The order of the levels of a model metal cluster of 92 electrons with a lowered centre

In the continuum in three dimensions, H = −½∇² + V(r) in atomic units, with V(r) = −0.22/(1 + e^((r − 18)/0.8)) − 0.15e^(−0.02r²). The parameters are round model values. A level's label starts with its number of radial nodes plus one. In what order do the bound levels come, as 92 spin-½ particles fill them, and how short a proof does each step have?

Bounds are rounded outwards (lower ones down, upper ones up), and each staircase's heights away from the curve that it bounds, sometimes with an extra margin. Gaps between levels come from the printed numbers.

At a fixed energy ε, the reduced radial function obeys w″ = Qw, with Q = ℓ(ℓ + 1)/r² + 2(V − ε). By Sturm's theorem its zeros count the sector's levels below ε, and raising Q can only remove zeros. So a staircase above Q can prove that one level is below ε, and a staircase below Q that the next is above. The table lists consecutive levels from a validated integration, leaving out the deepest, with the running number of states. It then gives the gap to the next level, between the middles of their intervals and relative to the lower one's binding energy, a separating ε, and the fewest steps found for the two staircases, with at most 60 each and round radii.

level | E between | states | gap | ε | steps
1d | −0.1908 and −0.1907 | 20 | 9.5% | −0.182 | 7 + 11
2p | −0.1727 and −0.1726 | 26 | 6.4% | −0.167 | 25 + 10
1f | −0.1616 and −0.1615 | 40 | 13% | −0.155 | 12 + 9
3s | −0.14078 and −0.14077 | 42 | 3.3% | – | none found
2d | −0.13618 and −0.13617 | 52 | 2.4% | – | none found
1g | −0.13292 and −0.13291 | 70 | 23% | −0.12 | 9 + 4
1h | −0.10290 and −0.10289 | 92 | 2.9% | – | none found
3p | −0.09994 and −0.09993 | 98 | 3.9% | – | none found
2f | −0.09604 and −0.09603 | 112 | 26% | −0.08 | 12 + 11
1i | −0.07082 and −0.07081 | 138 | – | – | –
In this model the 92 particles close the 1h shell, at least 0.00295 below 3p.

Three of these pairs of staircases are written out below. On a step of height ±k², let a be k times its length. Then y = w′/w becomes k(y + k tanh a)/(k + y tanh a) for +k², and k(y − k tan a)/(k + y tan a) for −k². w starts at zero, and the last step adds a zero if it's entered with y < −k. A wall is an infinitely high step, which starts w at zero or ends the count. Each row gives the radius where a step ends, its height (proved in interval arithmetic), a, the new y and the zeros so far. The proof itself uses unrounded a and y.

For 1d < −0.182, Q = 6/r² + 0.364 − 0.44/(1 + e^(1.25r − 22.5)) − 0.3e^(−0.02r²), and a staircase above Q must give at least one zero:
r | height | a | y | zeros
2.75 | wall | – | ∞ | 0
4.4 | 0.4596 | 1.119 | 0.8400 | 0
5.8 | 0.0303 | 0.2437 | 0.4094 | 0
13.5 | −0.0493 | 1.710 | −0.1639 | 0
15.5 | −0.0349 | 0.3736 | −0.3614 | 0
17 | 0.0419 | 0.3070 | −0.6334 | 0
∞ | 0.3745 | – | k ≈ 0.6120 | 1

For 2p > −0.182, Q = 2/r² + 0.364 − 0.44/(1 + e^(1.25r − 22.5)) − 0.3e^(−0.02r²), and a staircase below Q must give at most one zero:
r | height | a | y | zeros
1.5 | 0.526 | 1.088 | 0.9110 | 0
2.3 | 0.032 | 0.1431 | 0.5432 | 0
3.1 | −0.116 | 0.2725 | 0.3099 | 0
9.4 | −0.179 | 2.665 | 0.8488 | 1
11 | −0.105 | 0.5185 | 0.2662 | 1
12.5 | −0.087 | 0.4424 | 0.08857 | 1
15 | −0.076 | 0.6892 | −0.1096 | 1
16.5 | −0.061 | 0.3705 | −0.2483 | 1
17.5 | −0.012 | 0.1095 | −0.3468 | 1
19 | 0.083 | 0.4321 | −0.4501 | 1
∞ | 0.271 | – | k ≈ 0.5206 | 1

For 1f < −0.155, Q = 12/r² + 0.31 − 0.44/(1 + e^(1.25r − 22.5)) − 0.3e^(−0.02r²), and a staircase above Q must give at least one zero:
r | height | a | y | zeros
3.6 | wall | – | ∞ | 0
5.3 | 0.5645 | 1.277 | 0.8780 | 0
6.6 | 0.1262 | 0.4618 | 0.4990 | 0
7.8 | 0.02 | 0.1697 | 0.3282 | 0
9.1 | −0.0216 | 0.1911 | 0.2093 | 0
10.5 | −0.0423 | 0.2879 | 0.1140 | 0
12 | −0.0541 | 0.3489 | 0.02497 | 0
15.5 | −0.0632 | 0.8799 | −0.2491 | 0
16.5 | −0.0287 | 0.1694 | −0.3716 | 0
17 | 0.0086 | 0.04637 | −0.4510 | 0
18 | 0.1266 | 0.3558 | −0.5810 | 0
∞ | 0.3322 | – | k ≈ 0.5764 | 1

For 3s > −0.155, Q = 0.31 − 0.44/(1 + e^(1.25r − 22.5)) − 0.3e^(−0.02r²), and a staircase below Q must give at most two zeros:
r | height | a | y | zeros
5.5 | −0.431 | 3.611 | 1.295 | 1
6.9 | −0.294 | 0.7591 | 0.2390 | 1
8.2 | −0.246 | 0.6448 | −0.09834 | 1
12.5 | −0.209 | 1.966 | 0.6585 | 2
15.5 | −0.143 | 1.134 | −0.03221 | 2
17 | −0.114 | 0.5065 | −0.2318 | 2
18 | −0.033 | 0.1817 | −0.3463 | 2
19 | 0.089 | 0.2983 | −0.3915 | 2
∞ | 0.211 | – | k ≈ 0.4593 | 2

For 2f < −0.08, Q = 12/r² + 0.16 − 0.44/(1 + e^(1.25r − 22.5)) − 0.3e^(−0.02r²), and a staircase above Q must give at least two zeros:
r | height | a | y | zeros
3 | wall | – | ∞ | 0
4.4 | 0.803 | 1.255 | 1.055 | 0
5.4 | 0.137 | 0.3701 | 0.5902 | 0
6.3 | −0.035 | 0.1684 | 0.3635 | 0
7.3 | −0.113 | 0.3362 | 0.1786 | 0
8.4 | −0.158 | 0.4372 | −0.005971 | 0
10 | −0.183 | 0.6845 | −0.3592 | 0
16 | −0.2 | 2.683 | −0.09922 | 1
17 | −0.141 | 0.3755 | −0.2760 | 1
18 | −0.023 | 0.1517 | −0.4144 | 1
19 | 0.096 | 0.3098 | −0.5371 | 1
∞ | 0.183 | – | k ≈ 0.4278 | 2

For 1i > −0.08, Q = 42/r² + 0.16 − 0.44/(1 + e^(1.25r − 22.5)) − 0.3e^(−0.02r²), and a staircase below Q must give no zeros:
r | height | a | y | zeros
8.6 | 0.2195 | 4.029 | 0.4688 | 0
10 | 0.0994 | 0.4414 | 0.3708 | 0
11 | 0.0404 | 0.2010 | 0.3007 | 0
12 | −0.005 | 0.07071 | 0.2272 | 0
13 | −0.0409 | 0.2022 | 0.1510 | 0
14 | −0.0688 | 0.2623 | 0.06978 | 0
17 | −0.0892 | 0.8960 | −0.2349 | 0
17.5 | −0.0377 | 0.09708 | −0.2877 | 0
18 | 0.0098 | 0.04950 | −0.3303 | 0
19 | 0.0691 | 0.2629 | −0.3881 | 0
∞ | 0.1599 | – | k ≈ 0.3999 | 0